Ground-state bootstrap of three planar rotors with chiral coupling

The angles φⱼ have period 2π, and nⱼ = −i ∂/∂φⱼ has no cut-off. H = n₁² + n₂² + n₃² + V, with
  V = −cos φ₂ + 4 sin(φ₁ − φ₃) + 4 sin(φ₂ − φ₃).
Bound the ground energy E₀ on both sides.

Bounds, including derived ones, are rounded outwards (lower ones down, upper ones up). Gaps and growth factors come from the printed numbers.

The ground state is invariant under (φ₁, φ₂, φ₃) → (−φ₁, −φ₂, −φ₃ + π). For an angle θ, write i[H, θ] = 2κm with [θ, m] = i, and V′ = i[m, V]. The stationarity of m sin tθ is the recursion 2κt⟨m cos tθ m⟩ = ⟨V′ sin tθ⟩ − ½κt³⟨cos tθ⟩. For instance, at t = 1:
  θ = φ₁ − φ₃: κ = 2, m = 0.5n₁ − 0.5n₃, V′ = 4 cos(φ₁ − φ₃) + 2 cos(φ₂ − φ₃)
    ⟨m cos θ m⟩ = −0.25⟨cos(φ₁ − φ₃)⟩ + 0.25⟨sin(φ₁ − φ₂)⟩ + 0.5⟨sin(2φ₁ − 2φ₃)⟩ + 0.25⟨sin(φ₁ + φ₂ − 2φ₃)⟩
  θ = φ₂: κ = 1, m = n₂, V′ = sin φ₂ + 4 cos(φ₂ − φ₃)
    ⟨m cos θ m⟩ = 0.25 − 0.25⟨cos φ₂⟩ + ⟨sin φ₃⟩ − 0.25⟨cos 2φ₂⟩ + ⟨sin(2φ₂ − φ₃)⟩
  θ = φ₂ − φ₃: κ = 2, m = 0.5n₂ − 0.5n₃, V′ = 0.5 sin φ₂ + 2 cos(φ₁ − φ₃) + 4 cos(φ₂ − φ₃)
    ⟨m cos θ m⟩ = (⟨cos φ₃⟩ − 4⟨sin(φ₁ − φ₂)⟩ − 4⟨cos(φ₂ − φ₃)⟩ − ⟨cos(2φ₂ − φ₃)⟩ + 4⟨sin(φ₁ + φ₂ − 2φ₃)⟩ + 8⟨sin(2φ₂ − 2φ₃)⟩)/16

For a real periodic F, H is the local energy ε = (H exp F)/exp F plus a positive form in the operators ∂ⱼ − ∂ⱼF. Take
  F = 0.4 cos φ₂ − 0.8 sin(φ₁ − φ₃) − 0.6 sin(φ₂ − φ₃)
  ∂₁F = −0.8 cos(φ₁ − φ₃)
  ∂₂F = −0.4 sin φ₂ − 0.6 cos(φ₂ − φ₃)
  ∂₃F = 0.8 cos(φ₁ − φ₃) + 0.6 cos(φ₂ − φ₃)
  ε = −1.08 − 0.6 cos φ₂ − 0.24 sin φ₃ + 2.4 sin(φ₁ − φ₃) − 0.48 cos(φ₁ − φ₂) + 0.08 cos 2φ₂ + 2.8 sin(φ₂ − φ₃) − 0.24 sin(2φ₂ − φ₃) − 0.64 cos(2φ₁ − 2φ₃) − 0.48 cos(φ₁ + φ₂ − 2φ₃) − 0.36 cos(2φ₂ − 2φ₃)
A sum of squares proves ε ≥ −6, so E₀ ≥ −6. With more harmonics,
  F = 0.35 cos φ₂ − 0.97 sin(φ₁ − φ₃) + 0.18 cos(φ₁ − φ₂) − 0.74 sin(φ₂ − φ₃) + 0.04 cos(2φ₁ − 2φ₃) + 0.02 cos(φ₁ + φ₂ − 2φ₃)
  ε = −1.58975 − 0.063 cos φ₁ − 0.65 cos φ₂ − 0.259 sin φ₃ + 1.9936 sin(φ₁ − φ₃) − 0.3626 cos(φ₁ − φ₂) + 0.06125 cos 2φ₂ + 2.6364 sin(φ₂ − φ₃) − 0.007 cos(φ₁ − 2φ₃) + 0.063 cos(φ₁ − 2φ₂) − 0.259 sin(2φ₂ − φ₃) − 0.6209 cos(2φ₁ − 2φ₃) − 0.2338 sin(2φ₁ − φ₂ − φ₃) + 0.0324 cos(2φ₁ − 2φ₂) − 0.6122 cos(φ₁ + φ₂ − 2φ₃) + 0.1332 sin(φ₁ − 2φ₂ + φ₃) − 0.5476 cos(2φ₂ − 2φ₃) + 0.007 cos(φ₁ + 2φ₂ − 2φ₃) − 0.1552 sin(3φ₁ − 3φ₃) + 0.0144 cos(3φ₁ − φ₂ − 2φ₃) − 0.1174 sin(2φ₁ + φ₂ − 3φ₃) − 0.0444 sin(φ₁ + 2φ₂ − 3φ₃) + 0.0064 cos(4φ₁ − 4φ₃) + 0.0048 cos(3φ₁ + φ₂ − 4φ₃) + 0.0012 cos(2φ₁ + 2φ₂ − 4φ₃)
Now ε ≥ −5.51, so E₀ ≥ −5.51.

At level L, an operator O combines products of up to L of V's exponentials, and of up to L − 1 with one nⱼ. Every state has ⟨O†O⟩ ≥ 0, and the ground state is stationary and has ⟨O†[H, O]⟩ ≥ 0 too. The least and greatest ⟨H⟩ that they allow bound E₀, by exactly checked semidefinite duals. The gap is from the lower bound to the best trial energy, relative to the zero-point energy, E₀ − min V ≈ 4.07.

L | operators | lower, from ⟨O†O⟩ alone | lower | upper | gap | seconds
1 | 10 | −5.41 | −5.31 | none | 0.093 | 0.09
2 | 46 | −4.973 | −4.948 | −3.35 | 0.0042 | 2

Trial states give E₀ ≤ −4.38 (a product state) and E₀ ≤ −4.931 (all |nⱼ| ≤ 9). With constraints left out at level 2:

restriction | lower | distance from the best trial energy grows by
only multiples of one term's angle | −4.951 | ×1.2
⟨O†[H, O]⟩ ≥ 0 only at level 1, stationarity kept | −4.971 | ×2.4
no product of two exponentials | −4.994 | ×3.7
no new operator uses φ₁ − φ₃ | −5.09 | ×9.4
no new operator uses φ₂ − φ₃ | −5.06 | ×7.6

The constraints bound other means too. The last two columns are uncertified.

mean of | certified at level 2, with ⟨H⟩ ≤ the trial energy | an optimum of ⟨O†O⟩ ≥ 0 at level 1 | product state
sin(φ₁ − φ₃) | [−0.763, −0.746] | −0.76 | −0.70
sin(φ₂ − φ₃) | [−0.768, −0.754] | −0.77 | −0.72
cos φ₂ | [0.686, 0.736] | 0.73 | 0.83
n₁² | [0.482, 0.543] | 0.40 | 0.59
n₁n₂ | [−0.096, −0.069] | −0.065 | 0 within 10⁻⁴
n₃² | [0.728, 0.771] | 0.58 | 0.84

O = −sin φ₂ − 0.2 cos(φ₁ − φ₃) + 0.5 cos(φ₂ − φ₃) has zero mean, ⟨O[H, O]⟩ ≤ 0.369 and ⟨O²⟩ ≥ 0.276, so E₁ − E₀ ≤ 1.337 (diagonalization gives 0.654). Second-order perturbation theory gives −8.50, which is provably too low. The harmonic approximation min V + ½Σω, with min V ≈ −9 and ω ≈ 0.76, 3.01, 4.94, gives −4.645, which is provably too high.